Proving Temple's hypothesis for ¹A₁, ³B₂ and ³A₁ in two electrons on charges 1, 3/2 and 1 (isosceles triangle with apex angle 90°, R = 1.25 bohr)

Two electrons move in the continuum around fixed point charges: X(1) and X(3) are each a distance R from X(2), at an angle of 90°, where R = 1.25. In atomic units Ĥ = h₁ + h₂ + 1/r₁₂, with h = −∇²/2 − 1/r_X(1) − (3/2)/r_X(2) − 1/r_X(3). Energies omit the Coulomb energy among the centres, 2·(3/2)/1.25 + 1/1.768 ≈ 2.966. The point group is C2v, with X(1) at (0, 0.88, −0.38), X(2) at (0, 0, 0.51) and X(3) at (0, −0.88, −0.38). In each of the sectors ¹A₁ (totally symmetric), ³B₂ (transforming like y) and ³A₁, the levels are E₀ ≤ E₁ ≤ …, with each multiplet counted once. How much repulsion must a bound on E₁ keep for Temple's inequality to bound E₀?

Bounds are rounded outwards (lower ones and ρ down, upper ones up). Gaps and widths come from the printed numbers, and the gaps are rounded up.

For a normalized ψ of K symmetrized correlated Gaussians, λ = ⟨Ĥ⟩ is an upper bound and r = (Ĥ − λ)ψ is the residual. If λ < ρ ≤ E₁, then (Ĥ − E₀)(Ĥ − ρ) ≥ 0, which gives Temple's E₀ ≥ λ − ‖r‖²/(ρ − λ). Even with half its kinetic energy, h is certified to stay above −4. So with T the electrons' kinetic energy and any s > 0, Ĥ + c ≥ (T + s)/2 for c = 8 + s/2. Dividing the product by Ĥ + c discounts the residual's short wavelengths, and gives the weighted bound E₀ ≥ λ − μ(ρ + c)/(ρ − λ) for a certified μ ≥ 2⟨r|(T + s)⁻¹|r⟩. Both norms are rounded up far enough to cover the rounding of λ.

The states of h below −0.29 are counted by the eigenvalues above 1 of its Birman–Schwinger kernel. Expanding that in 1518 Sturmians, with a bound on the rest, shows that eigenvalue number 31 is at most 0.942, so there are only 30: 13×a₁ + 7×b₂ + 7×b₁ + 3×a₂. Gaussian orbitals |i⟩ approximate those, and 5×a₁ + 2×b₂ + a₂ + 2×b₁ more, marked °, allow for correlation. Bounds on their residuals prove h ≥ Σ eᵢ|i⟩⟨i| − 0.29(1 − P), where P projects on all 40. These are the main ones used below, with their radius about the centre of charge, their mean inverse distance from each kind of centre (which shows where they sit) and their e:

orbital | √⟨r²⟩ | ⟨1/r_X(1)⟩ | ⟨1/r_X(2)⟩ | e
1a₁ | 1.02 | 0.92 | 1.52 | −2.7880
1b₂ | 1.63 | 0.93 | 0.71 | −1.5888
2a₁ | 1.68 | 0.75 | 0.90 | −1.4726
3a₁ | 2.8 | 0.44 | 0.56 | −1.0063
4a₁ | 3.1 | 0.45 | 0.41 | −0.7322
2b₂ | 3.1 | 0.42 | 0.41 | −0.7176
3b₂ | 3.9 | 0.37 | 0.34 | −0.6667
5a₁ | 3.5 | 0.35 | 0.37 | −0.6523
6a₁ | 3.9 | 0.33 | 0.37 | −0.6428
7a₁ | 5.4 | 0.24 | 0.29 | −0.5108
4b₂ | 6.2 | 0.23 | 0.23 | −0.3973
7b₂ | 7.1 | 0.21 | 0.20 | −0.3742
8b₂° | 3.1 | 0.82 | 0.73 | −0.1124
15a₁° | 3.7 | 0.59 | 0.64 | −0.1104
9b₂° | 3.2 | 0.82 | 0.77 | −0.0326
18a₁° | 1.6 | 0.83 | 1.75 | 0.6103

Without repulsion a configuration has its bare energy, the sum of its e. A state with an electron outside P is only known to lie above −2.7880 − 0.29 = −3.0780, a ceiling on every bound from these orbitals. Bazley's projection restores part of the repulsion: by Cauchy–Schwarz, 1/r₁₂ is at least the operator that is (Q r₁₂ Q)⁻¹ on a set Q of configurations and 0 elsewhere, so that replacement lowers every level. A bound is set either by an eigenvalue of the matrix inside Q or by something left outside. Q starts from the lowest two configurations. Each later step adds the lowest one outside if that holds the bound down, and otherwise the one that gains most at that step. The first few give a certificate: with their bare energies D on a diagonal and a rounded matrix M ≥ Q r₁₂ Q, completing squares in D + M⁻¹ − x leaves as many negative ones as there are eigenvalues below x. That is done with the exact M⁻¹ and shown rounded, without terms under 0.0005, and rounding M and x can leave it a little below the table's row for the same configurations. The conclusions use each table's last row, and not these short certificates. Each table also shows how far below λ the two bounds on E₀ fall with that ρ, rounded up.

¹A₁ has 18·19/2 (a₁⊗a₁) + 9·10/2 (b₂⊗b₂) + 9·10/2 (b₁⊗b₁) + 4·5/2 (a₂⊗a₂) = 271 configurations. With K = 256 (46 s), λ = −4.65691031, ‖r‖² = 0.0245, s = 2, c = 9 and μ = 9.54×10⁻⁷.

added to Q | its bare energy | ρ set by | ρ | ρ − λ | Temple gap | weighted gap
nothing |  | 1a₁ 2a₁ | −4.261 | 0.39591031 | 0.0619 | 0.00001142
(1a₁)² | −2.7880 − 2.7880 = −5.5760 | 1a₁ 2a₁ | −4.261 | 0.39591031 | 0.0619 | 0.00001142
1a₁ 2a₁ | −2.7880 − 1.4726 = −4.2606 | 1a₁ 3a₁ | −3.795 | 0.86191031 | 0.0285 | 0.00000577
1a₁ 3a₁ | −2.7880 − 1.0063 = −3.7943 | Q's matrix | −3.633 | 1.02391031 | 0.0240 | 0.00000501
1a₁ 6a₁ | −2.7880 − 0.6428 = −3.4308 | Q's matrix | −3.627 | 1.02991031 | 0.0238 | 0.00000498
1a₁ 18a₁° | −2.7880 + 0.6103 = −2.1777 | Q's matrix | −3.620 | 1.03691031 | 0.0237 | 0.00000495
1a₁ 15a₁° | −2.7880 − 0.1104 = −2.8984 | Q's matrix | −3.617 | 1.03991031 | 0.0236 | 0.00000494
all 271 |  | Q's matrix | −3.567 | 1.08991031 | 0.0225 | 0.00000476

Dropping the repulsion already gives ρ > λ. For the first three, with x = −3.634:

rows of M | rows of M⁻¹, to four decimals | diagonal of D + M⁻¹ − x
1.294  −0.169  −0.339 | 0.8092  0.0778  0.1002 | −1.1328
−0.169  1.630  0.100 | 0.0778  0.6224  −0.0135 | −0.0042
−0.339  0.100  2.659 | 0.1002  −0.0135  0.3894 | 0.2291

The quadratic form is about −1.133(v₁ − 0.069v₂ − 0.088v₃)² + 0.238(v₃ − 0.028v₂)² + 0.0009v₂². Outside Q nothing is below 1a₁ 4a₁ at −3.5202, so E₁ ≥ −3.634, against the table's −3.633.

³B₂ has 18·9 (a₁⊗b₂) + 9·4 (b₁⊗a₂) = 198 configurations. With K = 256 (46 s), λ = −3.8222672, ‖r‖² = 0.0187, s = 2, c = 9 and μ = 1.77×10⁻⁶.

added to Q | its bare energy | ρ set by | ρ | ρ − λ | Temple gap | weighted gap
nothing |  | 1a₁ 2b₂ | −3.506 | 0.3162672 | 0.0592 | 0.0000308
1a₁ 1b₂ | −2.7880 − 1.5888 = −4.3768 | 1a₁ 2b₂ | −3.506 | 0.3162672 | 0.0592 | 0.0000308
1a₁ 2b₂ | −2.7880 − 0.7176 = −3.5056 | 1a₁ 3b₂ | −3.455 | 0.3672672 | 0.0510 | 0.0000268
1a₁ 3b₂ | −2.7880 − 0.6667 = −3.4547 | Q's matrix | −3.195 | 0.6272672 | 0.0299 | 0.0000164
1a₁ 9b₂° | −2.7880 − 0.0326 = −2.8206 | Q's matrix | −3.190 | 0.6322672 | 0.0296 | 0.0000163
1a₁ 7b₂ | −2.7880 − 0.3742 = −3.1622 | Q's matrix | −3.189 | 0.6332672 | 0.0296 | 0.0000163
1a₁ 8b₂° | −2.7880 − 0.1124 = −2.9004 | Q's matrix | −3.188 | 0.6342672 | 0.0295 | 0.0000163
all 198 |  | Q's matrix | −3.182 | 0.6402672 | 0.0293 | 0.0000161

Dropping the repulsion already gives ρ > λ. For the first three, with x = −3.195:

rows of M | rows of M⁻¹, to four decimals | diagonal of D + M⁻¹ − x
1.995  −0.100  −0.356 | 0.5103  0.0139  0.0469 | −0.6715
−0.100  3.025  0.194 | 0.0139  0.3320  −0.0156 | 0.0214
−0.356  0.194  3.818 | 0.0469  −0.0156  0.2671 | 0.0074

The quadratic form is about −0.671(v₁ − 0.021v₂ − 0.070v₃)² + 0.0217(v₂ − 0.673v₃)² + 0.0008v₃². Outside Q nothing is below 1a₁ 4b₂ at −3.1853, so E₁ ≥ −3.195.

³A₁ has 18·17/2 (a₁⊗a₁) + 9·8/2 (b₂⊗b₂) + 9·8/2 (b₁⊗b₁) + 4·3/2 (a₂⊗a₂) = 231 configurations. With K = 256 (44 s), λ = −3.7113457, ‖r‖² = 0.0313, s = 2, c = 9 and μ = 4.42×10⁻⁶.

added to Q | its bare energy | ρ set by | ρ | ρ − λ | Temple gap | weighted gap
nothing |  | 1a₁ 3a₁ | −3.795 | −0.0836543 | no bound | no bound
1a₁ 2a₁ | −2.7880 − 1.4726 = −4.2606 | Q's matrix | −3.762 | −0.0506543 | no bound | no bound
1a₁ 3a₁ | −2.7880 − 1.0063 = −3.7943 | 1a₁ 4a₁ | −3.521 | 0.1903457 | 0.165 | 0.0001273
1a₁ 4a₁ | −2.7880 − 0.7322 = −3.5202 | 1a₁ 5a₁ | −3.441 | 0.2703457 | 0.116 | 0.0000909
1a₁ 5a₁ | −2.7880 − 0.6523 = −3.4403 | 1a₁ 6a₁ | −3.431 | 0.2803457 | 0.112 | 0.0000879
1a₁ 6a₁ | −2.7880 − 0.6428 = −3.4308 | Q's matrix | −3.428 | 0.2833457 | 0.111 | 0.0000870
1a₁ 7a₁ | −2.7880 − 0.5108 = −3.2988 | Q's matrix | −3.423 | 0.2883457 | 0.109 | 0.0000855
all 231 |  | Q's matrix | −3.403 | 0.3083457 | 0.102 | 0.0000803

In this order it takes two configurations to lift ρ above λ. For the first three, with x = −3.43:

rows of M | rows of M⁻¹, to four decimals | diagonal of D + M⁻¹ − x
2.01  −0.06  −0.20 | 0.5010  0.0099  0.0321 | −0.3296
−0.06  2.74  0.09 | 0.0099  0.3655  −0.0100 | 0.0012
−0.20  0.09  3.09 | 0.0321  −0.0100  0.3260 | 0.2358

The quadratic form is about −0.330(v₁ − 0.030v₂ − 0.098v₃)² + 0.239(v₃ − 0.038v₂)² + 0.0012v₂². Outside Q nothing is below 1a₁ 5a₁ at −3.4403, so E₁ ≥ −3.4403.

Below, E₀ is enclosed by λ and the smallest gap. Separate Ritz calculations bound E₁ from above. The width of E₀'s enclosure is given relative to the ionization energy (the ion's ground energy, from a separate trial function, less this level's upper bound: −2.787 + 4.656 = 1.869 for ¹A₁, −2.787 + 3.822 = 1.035 for ³B₂, −2.787 + 3.711 = 0.924 for ³A₁).

sector | leading configurations of E₀ → E₁ (uncertified) | E₀ | width | E₁ | E₁ − E₀
¹A₁ | (1a₁)² (95%) → 1a₁ 2a₁ (84%) | [−4.65691507, −4.65691031] | 0.00025% | [−3.567, −3.534] | [1.089, 1.123]
³B₂ | 1a₁ 1b₂ (98%) → 1a₁ 3b₂ (57%) | [−3.8222833, −3.8222672] | 0.0016% | [−3.182, −3.175] | [0.640, 0.648]
³A₁ | 1a₁ 2a₁ (96%) → 1a₁ 3a₁ (93%) | [−3.7114260, −3.7113457] | 0.0087% | [−3.403, −3.398] | [0.308, 0.314]

The second Ritz value of ψ's Gaussians, −3.532 in ¹A₁ and −3.165 in ³B₂, is above E₁ and would be a false ρ. The lowest triplet is ³B₂, as the same methods give ³A₁ ≥ −3.7114260, ³B₁ ≥ −3.5046 and ³A₂ ≥ −3.1432.